Relaxation rate of a facilitated spin chain

In equilibrium the sites of an infinite chain independently hold 0 or 1, with probabilities 1/5 and 4/5. Site i is redrawn at rate 1 if at least one of the sets {i + 1, i + 2}, {i − 2, i − 1, i + 1} and {i − 2, i − 1, i + 2} holds only 1's, and is frozen otherwise. Bound the generator's gap Δ.

All bounds are rounded outwards (lower ones down, upper ones up). The percentage width comes from the printed bounds, as does the percentage after “at least”, which is rounded down.

Minus the generator is H = Σhᵢ, where hᵢ = g(1 − average over site i), and the rate g depends on the context, which is written with a dot for that site. A site with 11 on its right is always mobile, so that string can spread to free any site, and only constants are invariant.

On 2 free sites (in parentheses) between fixed ones, the nonzero blocks of H are
00(00,01,10,11)11 (and 3 more with this spectrum): [[4,−4,0,0], [−1,5,0,−4], [0,0,4,−4], [0,−1,−1,2]]/5, characteristic polynomial x(x − 1)(5x² − 10x + 4), eigenvalues 0, (5 − √5)/5, 1, (5 + √5)/5
00(01,11)10 (and 3 more with this spectrum): [[4,−4], [−1,1]]/5, eigenvalues 0, 1
01(01,10,11)10 (and 1 more with this spectrum): [[4,0,−4], [0,4,−4], [−1,−1,2]]/5, eigenvalues 0, 4/5, 6/5
11(00,01,10,11)11: [[8,−4,−4,0], [−1,5,0,−4], [−1,0,5,−4], [0,−1,−1,2]]/5, eigenvalues 0, 1 (×2), 2

On 3 free sites, the slowest blocks of H are
00(000,001,010,011,100,101,110,111)11 (and 1 more with this spectrum): [[4,−4,0,0,0,0,0,0], [−1,5,0,−4,0,0,0,0], [0,0,4,−4,0,0,0,0], [0,−1,−1,6,0,0,0,−4], [0,0,0,0,4,−4,0,0], [0,0,0,0,−1,5,0,−4], [0,0,0,0,0,0,4,−4], [0,0,0,−1,0,−1,−1,3]]/5, characteristic polynomial x(x − 1)(5x² − 10x + 4)(125x⁴ − 500x³ + 675x² − 360x + 64), eigenvalues 0, 0.376, (5 − √5)/5, 0.641, 1, …
01(000,001,010,011,100,101,110,111)11: [[4,−4,0,0,0,0,0,0], [−1,5,0,−4,0,0,0,0], [0,0,4,−4,0,0,0,0], [0,−1,−1,6,0,0,0,−4], [0,0,0,0,8,−4,−4,0], [0,0,0,0,−1,5,0,−4], [0,0,0,0,−1,0,5,−4], [0,0,0,−1,0,−1,−1,3]]/5, characteristic polynomial x(x − 1)²(625x⁵ − 3750x⁴ + 8375x³ − 8550x² + 3916x − 640), eigenvalues 0, 0.381, 0.623, 1 (×2), 1.21, …

Upper bounds. A test function Σₓe^(ikx)uₓ gives Δ ≤ f/S, its Dirichlet form over its variance, per site. Below, [w] is 1 where the string w occurs and 0 elsewhere. For u = [000000] at k = 0, f sums probability × rate × |change|² over one direction of each move that contributes: 00000(1→0)11 64/390625 × 1/5 × 1. S is the Fourier sum of the covariances at all distances, and both come from unrounded values. The best few distinct bounds from each length of string, with k the best multiple of π/2 or π/3 for each u:
u | mean | covariance at distance 0, 1, … | k | S | f | Δ ≤
[0] | 1/5 | 4/25 | 0 | 4/25 | 2112/15625 | 528/625
[00] | 1/25 | 24/625, 4/625 | 0 | 32/625 | 576/15625 | 18/25
[10] | 4/25 | 84/625, −16/625 | π | 116/625 | 512/3125 | 128/145
[000] | 1/125 | 124/15625, 24/15625, 4/15625 | 0 | 36/3125 | 64/15625 | 16/45
[010] | 4/125 | 484/15625, −16/15625, 64/15625 | π | 644/15625 | 512/15625 | 128/161
[0000] | 1/625 | 0.00160, 0.000317, 24/390625, 4/390625 | 0 | 928/390625 | 64/78125 | 10/29
[00000] | 1/3125 | 0.000320, 0.0000639, 0.0000127, 2.46×10⁻⁶, … | 0 | 0.000479 | 64/390625 | 0.343
[000000] | 1/15625 | 0.0000640, 0.0000128, 2.56×10⁻⁶, 5.08×10⁻⁷, … | 0 | 23424/244140625 | 64/1953125 | 125/366
Optimizing u on 2, 3, 7, 9 sites (2, 4, 64, 256 parameters, 0.4 s) gives Δ ≤ 0.684, 0.337, 0.192, 0.171 at k = 0.

Lower bounds. Let εₘ be the least nonzero level of m consecutive terms with the worst fixed boundary. Terms more than 2 apart commute, so their products are ≥ 0, and ‖h‖ ≤ 1. Squaring the block and adding its translates, as Knabe did, then gives Δ ≥ (mεₘ − 2²)/(m − 2), which no length below makes positive. More flexibly, a semidefinite program makes Σᵢⱼhᵢhⱼ/(m − |i − j|) − γΣhᵢ/m + Y⊗1 − 1⊗Y ≥ 0 on the block, where Y acts on the excited states of m − 1 terms, within each class of strings that they connect. Over all translates Y cancels and only distant products are missing, so H² ≥ γH and Δ ≥ γ.
m | largest matrix | εₘ ≥ | that boundary | unknowns in Y | γ | seconds
3 | 8 | 0.3756 | 00…11 | 40 | fails (≈ −0.078) | 0.04
4 | 16 | 0.2891 | 00…11 | 207 | 0.0542 | 0.2
5 | 32 | 0.2436 | 00…11 | 949 | 0.109 | 1
6 | 64 | 0.2153 | 00…11 | 4092 | 0.117 | 20
7 | 128 | 0.1964 | 00…11 | – | not run | 0.08
8 | 256 | 0.1830 | 00…11 | – | not run | 0.2

What mattered at m = 5. Each version of that inequality is limited by a worst block state (uncertified), whose products at distance 0, 1, … add up to about the best γ, in units of its energy. With Y = 0 it has 22, 21, 32, 13, 12% of its energy on successive terms (averaged over degenerate states), whereas Y forces equal shares.
version | % of its energy in the leading contexts | products by distance | γ
Y = 0 | 00·11: 40, 01·11: 39, 10·11: 19, 11·11: 2, the rest: <1 | 1.000, −0.420, −0.680, 0.031, 0.008 | none
no products beyond distance 2 | 01·11: 42, 10·11: 18, 00·11: 18, 11·10: 9, the rest: 13 | 1.0000, −0.3507, −0.6312 | 0.0181
full | 01·11: 41, 00·11: 24, 10·11: 21, 11·10: 7, the rest: 7 | 1.000, −0.366, −0.557, 0.023, 0.009 | 0.109

So 0.117 ≤ Δ ≤ 0.171, a width of 32% of the upper bound. The level ε₈ exceeds Δ by at least 7.0%.